A lower bound worked in full for HBeBr with Br–Be–H at 120°, (4e, 4o)

The model geometry is linear, with these bond lengths in Å: Be–Br 1.97; Be–H 1.33. From there the angle Br–Be–H is set to 120°. H is the Coulomb Hamiltonian of 4 electrons in the 4 natural orbitals of a ¹A′ CASSCF/def2-SVP solution, with 18 inner orbitals (14 a′, 4 a″) kept full.

Orbitals (Cs labels; main atomic weights; outer means beyond the valence shells):
1 (a″): Br 4pπ
2 (a′): on Br; Br 4p 83%
3 (a′), 4 (a″): outer Br d

With E_pq = Σ_σ a†_pσ a_qσ, and leaving out the constant energy of the nuclei and inner orbitals, H = Σ h_pq E_pq + ½ Σ (pq|rs)(E_pq E_rs − δ_qr E_ps). The integrals below, rounded to whole millihartrees (mEh), define this finite model, whose lower bounds say nothing about the continuum. Those not related to them by permutation symmetry are zero.
h₁₁ = −1623, h₂₂ = −1711, h₃₃ = −1035, h₄₄ = −976, h₁₄ = 93, h₂₃ = 94
(11|11) = 442, (22|22) = 452, (33|33) = 442, (44|44) = 430, (11|22) = 394, (11|33) = 407, (11|44) = 412, (22|33) = 433, (22|44) = 421, (33|44) = 410
(12|12) = 29, (13|13) = 53, (14|14) = 73, (23|23) = 92, (24|24) = 70, (34|34) = 14
(11|14) = −27, (11|23) = −16, (12|13) = 12, (12|24) = −22, (12|34) = 6, (13|24) = −28, (14|22) = −44, (14|23) = 51, (14|33) = −31, (14|44) = −37, (22|23) = −51, (23|33) = −38, (23|44) = −31, (24|34) = −6

Enclose its lowest singlet energy E by a trial state and a certificate short enough to check.

Energy bounds are rounded outwards (lower ones down, upper ones up), and floors on eigenvalues and the certificate's constant are rounded down. Gaps come from the printed energies.

The determinant Φ with occupations |2200⟩ has E₀ = 2h₁₁ + 2h₂₂ + (11|11) + (22|22) + 4(11|22) − 2(12|12) = −4256. These orthogonal functions have its spin:
E₃₂E₄₁Φ, with squared norm 4 and coupling to Φ −2(13|24) + 4(14|23) = 260
E₃₂²Φ/2, with coupling to Φ (23|23) = 92, lies −2h₂₂ + 2h₃₃ − (22|22) + (33|33) − 4(11|22) + 4(11|33) + 2(12|12) − 2(13|13) = 1346 above it
E₄₁²Φ/2, with coupling to Φ (14|14) = 73
E₄₂²Φ/2, with coupling to Φ (24|24) = 70
E₃₁²Φ/2, with coupling to Φ (13|13) = 53
On Φ and these, H − E₀ has the lower triangle [0; 260, 5880; 92, 192, 1346; 73, 192, 0, 1308; 70, 44, 14, 29, 1432; 53, 44, 29, 14, 0, 1206]. The coefficients 1, −0.04, −0.06, −0.05, −0.05, −0.04 give E ≤ −4256 − 24.9162/1.0166 ≤ −4280.50. Full CI, which is numerically exact, gives E ≤ −4281.796, so the correlation energy E₀ − E is 25.796 mEh.

On 4 electrons, H is a sum over pairs of K = (h + h′)/3 + v, where h and h′ act on the pair's two electrons and v is their repulsion. A singlet has on average 3 singlet and 3 triplet pairs. Each costs at least K's lowest eigenvalue for its spin (the D condition). The normalized pair 11 has 2×(−1623)/3 + 442 = −640.0, and 12 has (−1623 − 1711)/3 + 394 ± 29. Here are K's blocks, as rounded lower triangles, each with a floor on its eigenvalues that was proved by exact elimination.
Singlet 11, 14, 22, 23, 33, 44: [−640.0; 5.7, −381.3; 29.0, −31.1, −688.7; 17.0, −22.0, −27.8, −390.3; 53.0, 0, 92.0, −9.4, −248.0; 73.0, −8.5, 70.0, −8.5, 14.0, −220.7] ≥ −722.4
Singlet 12, 13, 24, 34: [−688.3; 27.3, −426.0; −35.0, 57.0, −404.7; 23.0, 0, −5.7, −246.3] ≥ −698.1
Triplet 12, 13, 24, 34: [−746.3; 3.3, −532.0; −9.0, −45.0, −544.7; −79.0, 0, 6.3, −274.3] ≥ −759.6
Triplet 14, 23: [−527.3; 34.0, −574.3] ≥ −592.2
So E ≥ −3×722.4 − 3×759.6 = −4446.0, a gap of 637% of the correlation energy.

Holes give the Q condition. The full shell has the Fock elements F₁₁ = −1623 + 442 + 2×394 − 29 + 2×407 − 53 + 2×412 − 73 = 1090, F₂₂ = −1711 + 452 + 2×394 − 29 + 2×433 − 92 + 2×421 − 70 = 1046, F₃₃ = −1035 + 442 + 2×407 − 53 + 2×433 − 92 + 2×410 − 14 = 1748, F₄₄ = −976 + 430 + 2×412 − 73 + 2×421 − 70 + 2×410 − 14 = 1783, F₁₄ = −99 and F₂₃ = −95, and the energy tr(h + F) = 322. Its 4 holes have −F for h and the same repulsion, and form 3 singlet and 3 triplet pairs.
Singlet 11, 14, 22, 23, 33, 44: [−284.7; 8.5, −472.7; 29.0, −31.1, −245.3; 17.0, −22.0, −27.3, −406.3; 53.0, 0, 92.0, −9.0, −723.3; 73.0, −5.7, 70.0, −8.5, 14.0, −758.7] ≥ −778.6
Singlet 12, 13, 24, 34: [−289.0; 27.7, −486.0; −33.0, 57.0, −452.0; 23.0, 2.0, −5.3, −753.0] ≥ −754.2
Triplet 12, 13, 24, 34: [−347.0; 3.7, −592.0; −11.0, −45.0, −592.0; −79.0, −2.0, 6.7, −781.0] ≥ −795.1
Triplet 14, 23: [−618.7; 34.0, −590.3] ≥ −641.4
So E ≥ 322 − 3×778.6 − 3×795.1 = −4399.1, a gap of 455%.

Subtracting squares first does better. Let γ_pq = ⟨E_pq⟩ and Γ_pq,rs = Σ_στ ⟨a†_pσ a†_qτ a_sτ a_rσ⟩ = Γ_qp,sr = Γ_rs,pq in a real state, so that ⟨H⟩ = Σ h_pq γ_pq + ½ Σ (pr|qs) Γ_pq,rs. ‖B‖² is ⟨B†B⟩ summed over any spin components, and P†_pq = a†_p↑a†_q↓ + a†_q↑a†_p↓ (one term if p = q).
s₁ = ‖P†₁₂ − 0.35P†₂₄ + 0.19P†₁₃‖² = 2.3172 − 1.0361γ₁₁ − 1.1225γ₂₂ − 0.0361γ₃₃ − 0.1225γ₄₄ + 0.7γ₁₄ − 0.38γ₂₃ + Γ₁₂,₁₂ + Γ₁₂,₂₁ + 0.0361Γ₁₃,₁₃ + 0.0361Γ₁₃,₃₁ + 0.1225Γ₂₄,₂₄ + 0.1225Γ₂₄,₄₂ + 0.38Γ₁₂,₁₃ − 0.7Γ₁₂,₂₄ + 0.38Γ₁₂,₃₁ − 0.7Γ₁₂,₄₂ − 0.133Γ₁₃,₂₄ − 0.133Γ₁₃,₄₂
s₂ = ‖P†₁₁ − 0.37P†₁₄ + 0.22P†₂₃ + 0.04P†₂₂‖² = 1.3722 − 1.1369γ₁₁ − 0.05γ₂₂ − 0.0484γ₃₃ − 0.1369γ₄₄ + 0.74γ₁₄ − 0.0176γ₂₃ + 0.5Γ₁₁,₁₁ + 0.1369Γ₁₄,₁₄ + 0.1369Γ₁₄,₄₁ + 0.0008Γ₂₂,₂₂ + 0.0484Γ₂₃,₂₃ + 0.0484Γ₂₃,₃₂ − 0.74Γ₁₁,₁₄ + 0.04Γ₁₁,₂₂ + 0.44Γ₁₁,₂₃ − 0.0296Γ₁₄,₂₂ − 0.1628Γ₁₄,₂₃ − 0.1628Γ₁₄,₃₂ + 0.0176Γ₂₂,₂₃
s₃ = ‖E₂₃ + 0.96E₁₄ + 0.16E₃₂ + 0.13E₄₁‖² = 0.0169γ₁₁ + 0.0256γ₂₂ + γ₃₃ + 0.9216γ₄₄ + 0.9385Γ₁₄,₄₁ + 1.0256Γ₂₃,₃₂ + 0.2496Γ₁₁,₄₄ + 0.5672Γ₁₂,₄₃ + 1.9616Γ₁₃,₄₂ + 0.32Γ₂₂,₃₃
s₄ = ‖P†₁₁ + 0.46P†₂₂ + 0.09P†₃₃ + 0.08P†₄₄‖² = 1.2261 − γ₁₁ − 0.2116γ₂₂ − 0.0081γ₃₃ − 0.0064γ₄₄ + 0.5Γ₁₁,₁₁ + 0.1058Γ₂₂,₂₂ + 0.00405Γ₃₃,₃₃ + 0.0032Γ₄₄,₄₄ + 0.46Γ₁₁,₂₂ + 0.09Γ₁₁,₃₃ + 0.08Γ₁₁,₄₄ + 0.0414Γ₂₂,₃₃ + 0.0368Γ₂₂,₄₄ + 0.0072Γ₃₃,₄₄
s₅ = ‖P†₂₃ + 0.94P†₁₄ − 0.56P†₂₂ + 0.15P†₁₁‖² = 4.1033 − 0.9061γ₁₁ − 1.3136γ₂₂ − γ₃₃ − 0.8836γ₄₄ − 0.282γ₁₄ + 1.12γ₂₃ + 0.01125Γ₁₁,₁₁ + 0.8836Γ₁₄,₁₄ + 0.8836Γ₁₄,₄₁ + 0.1568Γ₂₂,₂₂ + Γ₂₃,₂₃ + Γ₂₃,₃₂ + 0.282Γ₁₁,₁₄ − 0.084Γ₁₁,₂₂ + 0.3Γ₁₁,₂₃ − 1.0528Γ₁₄,₂₂ + 1.88Γ₁₄,₂₃ + 1.88Γ₁₄,₃₂ − 1.12Γ₂₂,₂₃
s₆ = ‖E₂₄ − 0.96E₁₃ + 0.11E₄₂ − 0.09E₃₁‖² = 0.0081γ₁₁ + 0.0121γ₂₂ + 0.9216γ₃₃ + γ₄₄ + 0.9297Γ₁₃,₃₁ + 1.0121Γ₂₄,₄₂ + 0.1728Γ₁₁,₃₃ − 0.3912Γ₁₂,₃₄ − 1.9398Γ₁₄,₃₂ + 0.22Γ₂₂,₄₄
s₇ = ‖P†₂₂ − 0.47P†₁₁ + 0.06P†₃₃ + 0.04P†₄₄‖² = 1.2261 − 0.2209γ₁₁ − γ₂₂ − 0.0036γ₃₃ − 0.0016γ₄₄ + 0.11045Γ₁₁,₁₁ + 0.5Γ₂₂,₂₂ + 0.0018Γ₃₃,₃₃ + 0.0008Γ₄₄,₄₄ − 0.47Γ₁₁,₂₂ − 0.0282Γ₁₁,₃₃ − 0.0188Γ₁₁,₄₄ + 0.06Γ₂₂,₃₃ + 0.04Γ₂₂,₄₄ + 0.0024Γ₃₃,₄₄
s₈ = ‖P†₂₄ − 0.55P†₁₃ + 0.45P†₁₂‖² = 3.01 − 0.505γ₁₁ − 1.2025γ₂₂ − 0.3025γ₃₃ − γ₄₄ − 0.9γ₁₄ + 0.495γ₂₃ + 0.2025Γ₁₂,₁₂ + 0.2025Γ₁₂,₂₁ + 0.3025Γ₁₃,₁₃ + 0.3025Γ₁₃,₃₁ + Γ₂₄,₂₄ + Γ₂₄,₄₂ − 0.495Γ₁₂,₁₃ + 0.9Γ₁₂,₂₄ − 0.495Γ₁₂,₃₁ + 0.9Γ₁₂,₄₂ − 1.1Γ₁₃,₂₄ − 1.1Γ₁₃,₄₂

In ⟨H⟩ − 115.9s₁ − 28s₂ − 169s₃ − 240s₄ − 40s₅ − 159s₆ − 172.2s₇ − 42.6s₈, these coefficients change:
constant: −2.3172×115.9 − 1.3722×28 − 1.2261×240 − 4.1033×40 − 1.2261×172.2 − 3.01×42.6 ≥ −1104.75
γ₁₁: −1623 + 1.0361×115.9 + 1.1369×28 − 0.0169×169 + 240 + 0.9061×40 − 0.0081×159 + 0.2209×172.2 + 0.505×42.6 ≈ −1139.43
γ₂₂: −1711 + 1.1225×115.9 + 0.05×28 − 0.0256×169 + 0.2116×240 + 1.3136×40 − 0.0121×159 + 172.2 + 1.2025×42.6 ≈ −1259
γ₃₃: −1035 + 0.0361×115.9 + 0.0484×28 − 169 + 0.0081×240 + 40 − 0.9216×159 + 0.0036×172.2 + 0.3025×42.6 ≈ −1289.54
γ₄₄: −976 + 0.1225×115.9 + 0.1369×28 − 0.9216×169 + 0.0064×240 + 0.8836×40 − 159 + 0.0016×172.2 + 42.6 ≈ −1192.96
γ₁₄: 186 − 0.7×115.9 − 0.74×28 + 0.282×40 + 0.9×42.6 = 133.77
γ₂₃: 188 + 0.38×115.9 + 0.0176×28 − 1.12×40 − 0.495×42.6 ≈ 166.65
Γ₁₁,₁₁: 221 − 0.5×28 − 0.5×240 − 0.01125×40 − 0.11045×172.2 ≈ 67.53
Γ₁₂,₁₂: 394 − 115.9 − 0.2025×42.6 ≈ 269.47
Γ₁₂,₂₁: 29 − 115.9 − 0.2025×42.6 ≈ −95.53
Γ₁₃,₁₃: 407 − 0.0361×115.9 − 0.3025×42.6 ≈ 389.93
Γ₁₃,₃₁: 53 − 0.0361×115.9 − 0.9297×159 − 0.3025×42.6 ≈ −111.89
Γ₁₄,₁₄: 412 − 0.1369×28 − 0.8836×40 ≈ 372.82
Γ₁₄,₄₁: 73 − 0.1369×28 − 0.9385×169 − 0.8836×40 ≈ −124.78
Γ₂₂,₂₂: 226 − 0.0008×28 − 0.1058×240 − 0.1568×40 − 0.5×172.2 ≈ 108.21
Γ₂₃,₂₃: 433 − 0.0484×28 − 40 ≈ 391.64
Γ₂₃,₃₂: 92 − 0.0484×28 − 1.0256×169 − 40 ≈ −122.68
Γ₂₄,₂₄: 421 − 0.1225×115.9 − 42.6 ≈ 364.2
Γ₂₄,₄₂: 70 − 0.1225×115.9 − 1.0121×159 − 42.6 ≈ −147.72
Γ₃₃,₃₃: 221 − 0.00405×240 − 0.0018×172.2 ≈ 219.72
Γ₄₄,₄₄: 215 − 0.0032×240 − 0.0008×172.2 ≈ 214.09
Γ₁₁,₁₄: −54 + 0.74×28 − 0.282×40 = −44.56
Γ₁₁,₂₂: 29 − 0.04×28 − 0.46×240 + 0.084×40 + 0.47×172.2 ≈ 1.77
Γ₁₁,₂₃: 24 − 0.44×28 − 0.3×40 = −0.32
Γ₁₁,₃₃: 53 − 0.09×240 − 0.1728×159 + 0.0282×172.2 ≈ 8.78
Γ₁₁,₄₄: 73 − 0.2496×169 − 0.08×240 + 0.0188×172.2 ≈ 14.85
Γ₁₂,₁₃: −32 − 0.38×115.9 + 0.495×42.6 ≈ −54.96
Γ₁₂,₂₄: −44 + 0.7×115.9 − 0.9×42.6 = −1.21
Γ₁₂,₃₁: 24 − 0.38×115.9 + 0.495×42.6 ≈ 1.05
Γ₁₂,₃₄: −56 + 0.3912×159 ≈ 6.2
Γ₁₂,₄₂: −88 + 0.7×115.9 − 0.9×42.6 = −45.21
Γ₁₂,₄₃: 102 − 0.5672×169 ≈ 6.14
Γ₁₃,₂₄: 12 + 0.133×115.9 + 1.1×42.6 ≈ 74.27
Γ₁₃,₄₂: 102 + 0.133×115.9 − 1.9616×169 + 1.1×42.6 ≈ −167.24
Γ₁₄,₂₂: −44 + 0.0296×28 + 1.0528×40 ≈ −1.06
Γ₁₄,₂₃: 12 + 0.1628×28 − 1.88×40 ≈ −58.64
Γ₁₄,₃₂: −56 + 0.1628×28 − 1.88×40 + 1.9398×159 ≈ 181.79
Γ₂₂,₂₃: −102 − 0.0176×28 + 1.12×40 ≈ −57.69
Γ₂₂,₃₃: 92 − 0.32×169 − 0.0414×240 − 0.06×172.2 ≈ 17.65
Γ₂₂,₄₄: 70 − 0.0368×240 − 0.22×159 − 0.04×172.2 = 19.3
Γ₃₃,₄₄: 14 − 0.0072×240 − 0.0024×172.2 ≈ 11.86
Sharing each, unrounded, among its equal moments gives new integrals, and a new K.
Singlet 11, 14, 22, 23, 33, 44: [−624.56; 0.02, −529.43; 1.77, −0.75, −622.90; −0.23, 61.57, −1.52, −580.55; 8.78, 0, 17.65, −14.46, −420.26; 14.85, −20.80, 19.30, −8.49, 11.86, −367.12] ≥ −625.76
Singlet 12, 13, 24, 34: [−625.53; 0.82, −531.62; −0.92, −46.48, −600.84; 6.17, −8.71, −9.23, −403.50] ≥ −625.73
Triplet 12, 13, 24, 34: [−434.48; −0.23, −307.84; −0.30, 120.76, −305.40; 0.03, 8.71, 2.77, −431.50] ≥ −434.49
Triplet 14, 23: [−279.86; −120.21, −335.19] ≥ −430.88
So E ≥ −1104.75 − 3×625.76 − 3×434.49 = −4285.50, a gap of 14%, and with the short trial state −4285.50 ≤ E ≤ −4280.50.

What each square buys, with the weights optimized afresh each time:
square | E ≥ with those up to it | E ≥ with all but it
s₁ | −4417.9 | −4360.1
s₂ | −4386.9 | −4293.3
s₃ | −4369.6 | −4353.2
s₄ | −4347.1 | −4355.8
s₅ | −4334.7 | −4296.2
s₆ | −4327.4 | −4321.9
s₇ | −4308.3 | −4327.4
s₈ | −4285.4 | −4308.3

A semidefinite program over all squares of aa, a†a† and a†a (DQG) certifies −4282.255 (a gap of 1.8%, in 0.02 s). Adding T1 and T2′, the sums of two squares of cubic operators whose three-electron terms cancel, gives −4281.803 (a gap of 0.027%, in 0.07 s).